Casimir bounds for a Heisenberg magnet on a 3 × 3 grid

Site i has spin sᵢ and spin vector Sᵢ (ħ = 1). Enclose the lowest eigenvalue E₀ of
  (a) H = S₁·S₂ + S₁·S₄ + 3S₂·S₃ + 3S₂·S₅ + 2S₃·S₆ + S₄·S₅ + S₄·S₇ + S₅·S₆ + 3S₅·S₈ + 2S₆·S₉ + S₇·S₈ + 3S₈·S₉, with all spins 1
  (b) H = S₁·S₂ + S₁·S₄ + S₂·S₃ + S₂·S₅ + S₃·S₆ + S₄·S₅ + S₄·S₇ + S₅·S₆ + S₅·S₈ + S₆·S₉ + S₇·S₈ + S₈·S₉, with all spins 1/2
  (c) H = 3S₁·S₂ + 2S₁·S₄ + 2S₂·S₃ + 2S₂·S₅ + 3S₃·S₆ + 2S₄·S₅ + 3S₄·S₇ + 2S₅·S₆ + 2S₅·S₈ + 2S₆·S₉ + 2S₇·S₈ + 3S₈·S₉, with all spins 1/2

Bounds are rounded outwards (lower ones down, upper ones up). Percentages come from the rounded numbers as printed.

(a) Giving each term its own lowest eigenvalue, E₀ ≥ −44. Larger blocks can do better, and the addition of angular momenta solves some of them.

If the spins of two groups of sites add up to p ≥ q, the scalar product of their spin vectors is at least −q(p + 1). Allowing stars (a site with some of its neighbours), write H as the sum of the left sides in
  S₂·(S₃ + S₅) ≥ −1·3 = −3
  S₂·(S₁ + S₃ + S₅) ≥ −1·4 = −4
  S₃·(S₂ + S₆) ≥ −3
  S₄·(S₁ + S₇) ≥ −3
  S₅·(S₂ + S₄ + S₆ + S₈) ≥ −1·5 = −5
  S₆·(S₃ + S₉) ≥ −3
  S₈·(S₅ + S₉) ≥ −3
  S₈·(S₅ + S₇ + S₉) ≥ −4
  S₉·(S₆ + S₈) ≥ −3
The shared terms add up: 1 + 1 + 1 = 3 for S₂·S₃, S₂·S₅, S₅·S₈, S₈·S₉; 1 + 1 = 2 for S₃·S₆, S₆·S₉. So E₀ ≥ −31. Allowing bipartite blocks (two groups with every bond between them) gains nothing.

For an upper bound, take the state with
  S₃ + S₅ + S₉ (spin 3) and S₂ + S₆ + S₈ (spin 3) coupled to spin 0, with scalar product −12
  S₄ and S₁ + S₇ (spin 2) coupled to spin 1 up, with scalar product −3 and ⟨S₁ᶻ⟩ = ⟨S₇ᶻ⟩ = 3/4, ⟨S₄ᶻ⟩ = −1/2
In a group of sites at its largest spin p, Sᵢ acts as sᵢ/p times the group's spin, and an inner bond gives sᵢsⱼ. The moments follow from a rule: if spins p and q are coupled to total spin S with Sᶻ = S, the first has the mean z component [S(S+1) + p(p+1) − q(q+1)]/(2S + 2). A bond between separate factors of the state gives ⟨Sᵢᶻ⟩⟨Sⱼᶻ⟩. This gives ⟨H⟩ = −3/2 + 3·(−4/3) + 3·(−4/3) + 2·(−4/3) − 3/2 − 4/3 + 3·(−4/3) + 2·(−4/3) + 3·(−4/3) = −77/3 ≤ −25.6666.

Hence −31 ≤ E₀ ≤ −25.6666, a gap of 21% of the trial energy's depth below the spectrum's mean (at 0). Numerically (uncertified) E₀ ≈ −28.8263, so the upper bound has 59% of the slack.

(b) Term by term, E₀ ≥ −9.

Allowing stars, write H as the sum of the left sides in
  S₂·(S₁ + S₃ + S₅) ≥ −(1/2)·(5/2) = −5/4
  S₄·(S₁ + S₅ + S₇) ≥ −5/4
  S₆·(S₃ + S₅ + S₉) ≥ −5/4
  S₈·(S₅ + S₇ + S₉) ≥ −5/4
So E₀ ≥ −5. Allowing bipartite blocks gains nothing.

For an upper bound, take the state with
  S₁ + S₃ + S₅ + S₇ + S₉ (spin 5/2) and S₂ + S₄ + S₆ + S₈ (spin 2) coupled to spin 1/2 up, with scalar product −7 and ⟨S₁ᶻ⟩ = ⟨S₃ᶻ⟩ = ⟨S₅ᶻ⟩ = ⟨S₇ᶻ⟩ = ⟨S₉ᶻ⟩ = 7/30, ⟨S₂ᶻ⟩ = ⟨S₄ᶻ⟩ = ⟨S₆ᶻ⟩ = ⟨S₈ᶻ⟩ = −1/6
This gives ⟨H⟩ = −7/20 − 7/20 − 7/20 − 7/20 − 7/20 − 7/20 − 7/20 − 7/20 − 7/20 − 7/20 − 7/20 − 7/20 = −21/5 = −4.2.

Hence −5 ≤ E₀ ≤ −4.2, a gap of 19% of the trial energy's depth below the spectrum's mean (at 0). Numerically E₀ ≈ −4.7493, so the upper bound has 69% of the slack.

(c) Term by term, E₀ ≥ −21.

Allowing stars, write H as the sum of the left sides in
  S₁·S₂ ≥ −(1/2)·(3/2) = −3/4
  S₃·S₆ ≥ −3/4
  S₄·S₇ ≥ −3/4
  S₈·S₉ ≥ −3/4
  2S₂·(S₁ + S₃ + S₅) ≥ −2·(1/2)·(5/2) = −5/2
  2S₄·(S₁ + S₅ + S₇) ≥ −5/2
  2S₆·(S₃ + S₅ + S₉) ≥ −5/2
  2S₈·(S₅ + S₇ + S₉) ≥ −5/2
Here 1 + 2 = 3 for S₁·S₂, S₃·S₆, S₄·S₇, S₈·S₉. So E₀ ≥ −13. Allowing bipartite blocks gains nothing.

For an upper bound, take 2a − b + c + d, where a = (1,2)(3,6)(4,7)(8,9), b = (1,2)(3,6)(4,5)(7,8), c = (1,2)(4,7)(5,8)(6,9), d = (1,4)(2,5)(3,6)(8,9) are products of singlets (↑↓ − ↓↑)/√2, with the free spin up. Between two of them, Sᵢ·Sⱼ is −3/4 or 3/4 times the overlap if their bonds link i to j in an odd or even number of steps, and otherwise 0. So
  ⟨a|H|a⟩ = (3/4)(−3 − 3 − 3 − 3) = −9
  ⟨a|b⟩ = −1/4, ⟨a|H|b⟩ = (−3/16)(−3 − 3 − 2 − 3 − 2 − 2 − 3) = 27/8
  ⟨a|c⟩ = 1/4, ⟨a|H|c⟩ = (3/16)(−3 − 3 − 3 − 2 − 2 − 2 − 3) = −27/8
  ⟨a|d⟩ = 1/4, ⟨a|H|d⟩ = (3/16)(−3 − 2 − 2 − 3 − 2 − 3 − 3) = −27/8
  ⟨b|H|b⟩ = (3/4)(−3 − 3 − 2 − 2) = −15/2
  ⟨b|c⟩ = −1/4, ⟨b|H|c⟩ = (−3/16)(−3 − 3 − 2 − 3 − 2 − 2 − 2) = 51/16
  ⟨b|d⟩ = −1/4, ⟨b|H|d⟩ = (−3/16)(−3 − 2 − 2 − 3 − 2 − 2 − 3) = 51/16
  ⟨c|H|c⟩ = (3/4)(−3 − 3 − 2 − 2) = −15/2
  ⟨c|d⟩ = 1/16, ⟨c|H|d⟩ = (3/64)(−3 − 2 − 2 − 2 − 3 − 2 − 3 − 2 − 2 − 2 − 2 − 3) = −21/16
  ⟨d|H|d⟩ = (3/4)(−2 − 2 − 3 − 3) = −15/2
and ⟨H⟩ = [4·(−9) − 4·(27/8) + 4·(−27/8) + 4·(−27/8) − 15/2 − 2·(51/16) − 2·(51/16) − 15/2 + 2·(−21/16) − 15/2]/[4 − 4·(−1/4) + 4·(1/4) + 4·(1/4) + 1 − 2·(−1/4) − 2·(−1/4) + 1 + 2·(1/16) + 1] = −915/89 ≤ −10.2808.

Hence −13 ≤ E₀ ≤ −10.2808, a gap of 26% of the trial energy's depth below the spectrum's mean (at 0). Numerically E₀ ≈ −11.4411, so the lower bound has 57% of the slack.